³¹P in the s1/2–d3/2–f7/2 shell model with a contact force, spin 7/2

³¹P is modelled as one proton and two neutrons outside an inert ²⁸Si core, in the finite basis of the orbits 1s1/2, 0d3/2 and 0f7/2 at ε = 0, 1.3 and 3.6 MeV. They interact only through the contact force −C b³ δ(r₁ − r₂), for oscillator orbitals of length b, with C = 40 MeV for pairs of isospin 0 and 50 MeV for isospin 1. Bound E, the lowest of the 30 levels with spin I = 7/2 and either parity.

Bounds are rounded outwards (lower ones down, upper ones up). Gaps come from the printed numbers.

Some diagonal elements of the interaction V, in MeV:
s1/2–s1/2, J = 0, 1: −2.03, −1.63
s1/2–d3/2, J = 1, 2: −0.79, −0.48 (T = 0) and 0, −0.40 (T = 1)
d3/2–d3/2, J = 0…3: −1.67, −0.80, −0.33, −0.80
Between J = 0 pairs in s1/2, d3/2, f7/2, V ≈ [−2.03, −0.70, −0.89; −0.70, −1.67, −1.85; −0.89, −1.85, −2.43].

Average over all determinants of protons (s1/2)¹, neutrons (s1/2)². Pair counts times means of the unrounded V, isospin 0 then 1, are 1.5·(−1.627) + 1.5·(−2.034) for s1/2–s1/2. With Σε = 0, this centroid, taken without regard to spin, is −5.49.

H is the sum over 3 pairs of V + (ε₁ + ε₂)/2, whose lowest eigenvalues, with their (J, T), are at least −2.934 (0⁺, 1), −1.738 (1⁺, 0), −0.735 (0⁺, 1) and −0.464 (1⁺, 0). So E ≥ 3·(−2.934) ≥ −8.81.

Minimizing ⟨H⟩ over two-body density matrices that obey necessary conditions gives a lower bound. Coupled to good angular momentum, the matrix has 47 entries, with ⟨I²⟩ = 63/4 (which fixes the spin only on average) and ⟨T²⟩ ≥ 3/4. D, Q and G require ⟨O†O⟩ ≥ 0 for O = aa, a†a† and a†a, and T1 and T2 require ⟨O†O + OO†⟩ ≥ 0 for a†a†a† and a†a†a, in blocks labelled by the rank, parity and isospin of O. Where a row's optimum clearly violates a block not yet imposed, one is named.
conditions | blocks, largest size | E ≥ | gap | violated eigenvalue | time
D | 18, 4 | −5.53 | 121% | G(1⁺, 0): −0.47 | 30 ms
DQ | 36, 4 | −5.53 | 121% | G(1⁺, 0): −0.47 | 30 ms
DG | 42, 5 | −4.38 | 95% | T2(1/2⁺, 1/2): −0.020 | 50 ms
DQG | 60, 5 | −4.38 | 95% | T2(1/2⁺, 1/2): −0.020 | 50 ms
+T1 | 93, 13 | −4.38 | 95% | T2(1/2⁺, 1/2): −0.020 | 0.1 s
+T2 | 132, 38 | −4.06 | 88% | – | 0.7 s
From above, diagonalization in the better parity sector (49 states, 10 ms) gives −0.14. So −4.06 ≤ E ≤ −0.14 MeV, with the lower bound from the +T2 row, whose own certificate isn't printed. Gaps to that upper bound are shares of 4.47 MeV, the depth of V's lowest eigenvalue.

In the trial state, the DQG certificate's squares make up its gap of 4.24 MeV (D 80%, G 20%). Of its 24 G blocks, these matter most. Listed, from unrounded values, are the lowest eigenvalue at the DQ optimum, the MeV lost if the block is dropped, its squares' value in the trial state, and the main transitions in its leading square.
block | eigenvalue | loss | value | transitions
(1⁺, 0) | −0.47 | 0.19 | 0.05 | 76% d3/2→s1/2, 15% d3/2→d3/2, 4% s1/2→d3/2
(2⁺, 0) | −0.12 | 0.13 | 0.09 | 94% d3/2→s1/2, 6% s1/2→d3/2
(0⁺, 1) | −0.02 | 0.011 | 0.44 | 100% f7/2→f7/2

The orbits' occupations (uncertified), and the number of pairs in the fullest J = 0 isotriplet:
optimum | s1/2 | d3/2 | f7/2 | pairs
DQ | 1.87 | 0.42 | 0.71 | 2.47
DQG | 2.17 | 0.25 | 0.57 | 1.58
+T1 | 2.17 | 0.25 | 0.57 | 1.58
+T2 | 2.23 | 0.26 | 0.51 | 1.52
diagonalization | 1.59 | 0.30 | 1.10 | 0.87

With ⟨H⟩ ≤ −0.14 added, the last rung proves that the lowest state has, on average, 0.00 to 2.56 nucleons in s1/2, 0.00 to 2.60 in d3/2 and 0.07 to 1.91 in f7/2. So s1/2 holds at least 0.44 fewer than the 3 of simple filling.